Two qubits with ZZ coupling, and one mode with transverse coupling

With Pauli matrices X, Y, Z and an untruncated oscillator a, in units of a's quantum,
H = 0.25(Z₁ + Z₂) − 0.5Z₁Z₂ + a†a + (0.5X₁ + 0.25X₂)(a + a†).
Bound the ground energy E from below, by sums of squares and by constraints on the ground state's moments.

Bounds are rounded outwards (lower ones down, upper ones up). Gaps and percentages come from the printed numbers.

H is real and commutes with Z₁Z₂(−1)^(a†a). A Ritz state with up to 8 quanta gives E ≤ −1.15887076, which is S ≈ 0.159 below the uncoupled level at −1.000. Dropping the square A†A with A = 0.5X₁ + 0.25X₂ + a leaves −0.3125 + 0.25(Z₁ + Z₂) − 0.25X₁X₂ − 0.5Z₁Z₂, so E ≥ −1.3716, a gap of 1.3 S.

Any other squares A†A may be dropped too, if what remains acts on the qubits alone. Letting A combine a, a† and qubit operators of the same symmetry gives −1.1670, closing 96% of that gap. Further terms in A, the best pair first, with the runners-up in brackets:
X₁X₂a and X₁X₂a†: −1.15947, 99.7% closed (in their place, the pair with Z₁a would reach about −1.15978 and that with Z₁Z₂a −1.16029).

Pruned and rounded, such a certificate is H = R + Σ Qᵢⱼvᵢ†vⱼ, with Q positive semidefinite and given by its lower triangle:
v = (X₁, iY₁, X₂, iY₂, iY₁Z₂, a, a†),
Q = [0.353; −0.177, 0.108; 0.153, −0.075, 0.112; −0.147, 0.089, −0.102, 0.111; 0.105, −0.063, 0.053, −0.061, 0.04; 0.371, −0.091, 0.184, −0.087, 0.056, 0.911; 0.129, −0.091, 0.066, −0.087, 0.056, 0, 0.089].
Expanding reproduces H's terms with oscillators, here up to adjoints:
X₁a: 0.371 + 0.129 = 0.5
X₂a: 0.184 + 0.066 = 0.25
a†a: 0.911 + 0.089 = 1
iY₁a: 0.091 − 0.091 = 0
iY₂a: 0.087 − 0.087 = 0
iY₁Z₂a: −0.056 + 0.056 = 0
What remains is R = −0.813 − 0.104Z₁ + 0.172Z₂ − 0.306X₁X₂ − 0.284Y₁Y₂ − 0.29Z₁Z₂, whose lowest eigenvalue gives E ≥ −1.175. This short version closes 92% of the first gap.

Allowing every A that is linear in the oscillator is the same as minimizing ⟨H⟩ over moments of degree 2 with all ⟨A†A⟩ ≥ 0, and gives −1.15887165. An eigenstate also has ⟨[H, O]⟩ = 0.
A ground state has ⟨O†[H, O]⟩ ≥ 0 as well, since O cannot lower its energy. One case limits the fourth moment:
O = a²: ⟨X₁a†²a + 0.5X₂a†²a + 2a†²a²⟩ ≤ 0.

In the table O runs over the products whose commutator fits the degree, and ⟨Oᵢ†[H, Oⱼ]⟩ is a positive matrix.
constraints | moments | lower bound | gap/S | time
degree 2: squares | 27 | −1.15887165 | 5.6e-6 | 10 ms
and [H, O] | 27 | −1.15887129 | 3.3e-6 | 20 ms
and O†[H, O] | 27 | −1.15887119 | 2.7e-6 | 40 ms
degree 4: squares alone | 65 | −1.15887165 | 5.6e-6 | 30 ms
and O†[H, O] for O = a² | 65 | −1.15887112 | 2.3e-6 | 40 ms
and [H, O] | 65 | −1.15887093 | 1.1e-6 | 40 ms
and O†[H, O] | 65 | −1.15887078* | 1.3e-7 | 90 ms
*Proved, but the solver was too inaccurate to tell whether these constraints give more.
Squares of degree 4 alone gain nothing, as their quartic terms cannot cancel. The solver's residuals are bounded with the ground state's ‖aᵏψ‖ ≤ 0.75ᵏ, which follows from taking those powers for O. Maximizing ⟨H⟩ under the last row's constraints gives E ≤ −1.1588707 with no trial state.

With ⟨H⟩ held below the Ritz bound, the sixth row encloses these moments of the equal mixture of ground states:
moment | first row's optimum (uncertified) | proved
⟨Z₁⟩ | −0.859 | [−0.8589, −0.8588]
⟨Z₂⟩ | −0.922 | [−0.9225, −0.9224]
⟨Z₁Z₂⟩ | 0.851 | [0.8506, 0.8507]
⟨X₁a⟩ | −0.295 | [−0.2951, −0.2950]
⟨X₂a⟩ | −0.218 | [−0.2184, −0.2183]
⟨a²⟩ | 0.202 | [0.2021, 0.2022]
⟨a†a⟩ | 0.116 | [0.1160, 0.1161]